Diamagnetism and the Landau bound combined

(a) A particle in the plane has H = Π² + V, where Π = p − A and ħ = 2m = 1. The field curl A is B = 3r/4 + 2, and V = 3r⁴ − 2r². Enclose its lowest energy E₀ over all angular momenta.
(b) As in (a), with B = 3r + 2.
(c) As in (a), with B = 9r/2 + 2.

Bounds are rounded outwards (lower ones down, upper ones up). Gaps and percentages come from the rounded numbers as printed.

(a) As [Π₁, Π₂] = iB, Π² − B is a square. By the diamagnetic inequality also Π² ≥ div W − W² for any radial field W, with div W = W′ + W/r. Mixing them in shares θ and 1 − θ gives H ≥ U = V + θB + (1 − θ)(div W − W²).

θ = 1 has U = 3r⁴ − 2r² + 3r/4 + 2, and
  U − 2 = 3r⁴ − 2r² + 3r/4 = r(r − 1/2)²(3r + 3) + r²/4 ≥ 0
so E₀ ≥ 2.

θ = 0 with W = 3r²/2 + 2/5 has
  U = 3r⁴ − 2r² + (−9r⁴/4 − 6r²/5 + 9r/2 − 4/25 + 2/(5r)) = 3r⁴/4 − 16r²/5 + 9r/2 − 4/25 + 2/(5r)
  r(U − 25/12) = 3r⁵/4 − 16r³/5 + 9r²/2 − 673r/300 + 2/5 = (r − 1/2)²[(r − 1)²(3r/4 + 5/4) + (r − 1/2)² + 9r/80 + 1/10] + 3r²/40 + 77r/4800 ≥ 0
so E₀ ≥ 25/12 > 2.083.

θ = 2/3 with W = 5r²/2 + 1/2 has
  U = 3r⁴ − 2r² + (2/3)(3r/4 + 2) + (1/3)(−25r⁴/4 − 5r²/2 + 15r/2 − 1/4 + 1/(2r)) = 11r⁴/12 − 17r²/6 + 3r + 5/4 + 1/(6r)
  r(U − 29/12) = 11r⁵/12 − 17r³/6 + 3r² − 7r/6 + 1/6 = (r − 3/4)²[(r − 1/3)²(11r/12 + 563/288) + (1/32)(r − 49/36)² + 293/13824] + r²/1728 + 13r/9216 ≥ 0
so E₀ ≥ 29/12 > 2.416.

Upper bound. Take A azimuthal, of size r²/4 + r. Radial states see the potential 49r⁴/16 + r³/2 − r². The state ψ = e^(−a²r²/2) has ⟨rⁿ⁺²⟩/⟨rⁿ⟩ = (n + 2)/(2a²) and ⟨r⟩ = √π/(2a), and kinetic energy a². So ⟨H⟩ = a² + 49/(8a⁴) + 3√π/(8a³) − 1/a², which has a minimum near a = 1.50, and a = 3/2 gives E₀ ≤ 9/4 + 98/81 + √π/9 − 4/9 = 977/324 + √π/9 < 3.213.

So 2.416 ≤ E₀ ≤ 3.213, a gap of 27% of ⟨Π²⟩ (2.90). Numerically (uncertified) E₀ ≈ 3.1474. On the same scale the lower bounds 2.000, 2.083 and 2.416 miss it by 40%, 37% and 25%, and the upper by 2.3%.

(b) θ = 1 has U = 3r⁴ − 2r² + 3r + 2, and
  U − 2 = 3r⁴ − 2r² + 3r = r(r − 2/3)²(3r + 4) + 2r² + 11r/9 ≥ 0
so E₀ ≥ 2.

θ = 0 with W = 8r²/5 + 2/5 has
  U = 3r⁴ − 2r² + (−64r⁴/25 − 32r²/25 + 24r/5 − 4/25 + 2/(5r)) = 11r⁴/25 − 82r²/25 + 24r/5 − 4/25 + 2/(5r)
  r(U − 52/25) = 11r⁵/25 − 82r³/25 + 24r²/5 − 56r/25 + 2/5 = (r − 4/3)²[(392/405)(r − 27/56)² + 11r³/25 + 416r²/2025] + r²/5400 + 13r/675 ≥ 0
so E₀ ≥ 52/25 = 2.08.

θ = 3/4 with W = 13r/4 has
  U = 3r⁴ − 2r² + (3/4)(3r + 2) + (1/4)(13/2 − 169r²/16) = 3r⁴ − 297r²/64 + 9r/4 + 25/8
  U − 25/8 = 3r⁴ − 297r²/64 + 9r/4 = 3r²(r − 2/3)² + 4r(r − 3/4)² + 5r²/192 ≥ 0
so E₀ ≥ 25/8 > 3.12.

Upper bound. Take A azimuthal, of size r² + r. Radial states see the potential 4r⁴ + 2r³ − r². The state ψ = e^(−a²r²/2) has ⟨rⁿ⁺²⟩/⟨rⁿ⟩ = (n + 2)/(2a²) and ⟨r⟩ = √π/(2a), and kinetic energy a². So ⟨H⟩ = a² + 8/a⁴ + 3√π/(2a³) − 1/a², which has a minimum near a = 1.65, and a = 5/3 gives E₀ ≤ 25/9 + 648/625 + 81√π/250 − 9/25 < 4.03.

So 3.12 ≤ E₀ ≤ 4.03, a gap of 23% of ⟨Π²⟩ (3.93). Numerically (uncertified) E₀ ≈ 3.967. On the same scale the lower bounds 2.00, 2.08 and 3.12 miss it by 50%, 48% and 22%, and the upper by 1.6%.

(c) θ = 1 has U = 3r⁴ − 2r² + 9r/2 + 2, and
  U − 2 = 3r⁴ − 2r² + 9r/2 = r(r − 1)²(3r + 9/2) + 3r³/2 + 4r² ≥ 0
so E₀ ≥ 2.

θ = 0 with W = 3r²/2 + 1/2 has
  U = 3r⁴ − 2r² + (−9r⁴/4 − 3r²/2 + 9r/2 − 1/4 + 1/(2r)) = 3r⁴/4 − 7r²/2 + 9r/2 − 1/4 + 1/(2r)
  r(U − 2) = 3r⁵/4 − 7r³/2 + 9r²/2 − 9r/4 + 1/2 = (r − 1)²[(25/32)(r − 4/5)² + 3r³/4 + 23r²/32] ≥ 0
so E₀ ≥ 2.

θ = 3/4 with W = 3r + 1/3 has
  U = 3r⁴ − 2r² + (3/4)(9r/2 + 2) + (1/4)(−9r² − 2r + 53/9 + 1/(3r)) = 3r⁴ − 17r²/4 + 23r/8 + 107/36 + 1/(12r)
  r(U − 11/3) = 3r⁵ − 17r³/4 + 23r²/8 − 25r/36 + 1/12 = (r − 3/5)²[(625/432)(r − 2/5)² + 3r³ + 7925r²/3888] + 1117r⁴/9720 + 77r³/8100 ≥ 0
so E₀ ≥ 11/3 > 3.66.

Upper bound. Take A azimuthal, of size 3r²/2 + r. Radial states see the potential 21r⁴/4 + 3r³ − r². The state ψ = e^(−a²r²/2) has ⟨rⁿ⁺²⟩/⟨rⁿ⟩ = (n + 2)/(2a²) and ⟨r⟩ = √π/(2a), and kinetic energy a². So ⟨H⟩ = a² + 21/(2a⁴) + 9√π/(4a³) − 1/a², which has a minimum near a = 1.75, and a = 7/4 gives E₀ ≤ 49/16 + 384/343 + 144√π/343 − 16/49 < 4.60.

So 3.66 ≤ E₀ ≤ 4.60, a gap of 21% of ⟨Π²⟩ (4.58). Numerically (uncertified) E₀ ≈ 4.538. On the same scale the lower bounds 2.00, 2.00 and 3.66 miss it by 55%, 55% and 19%, and the upper by 1.4%.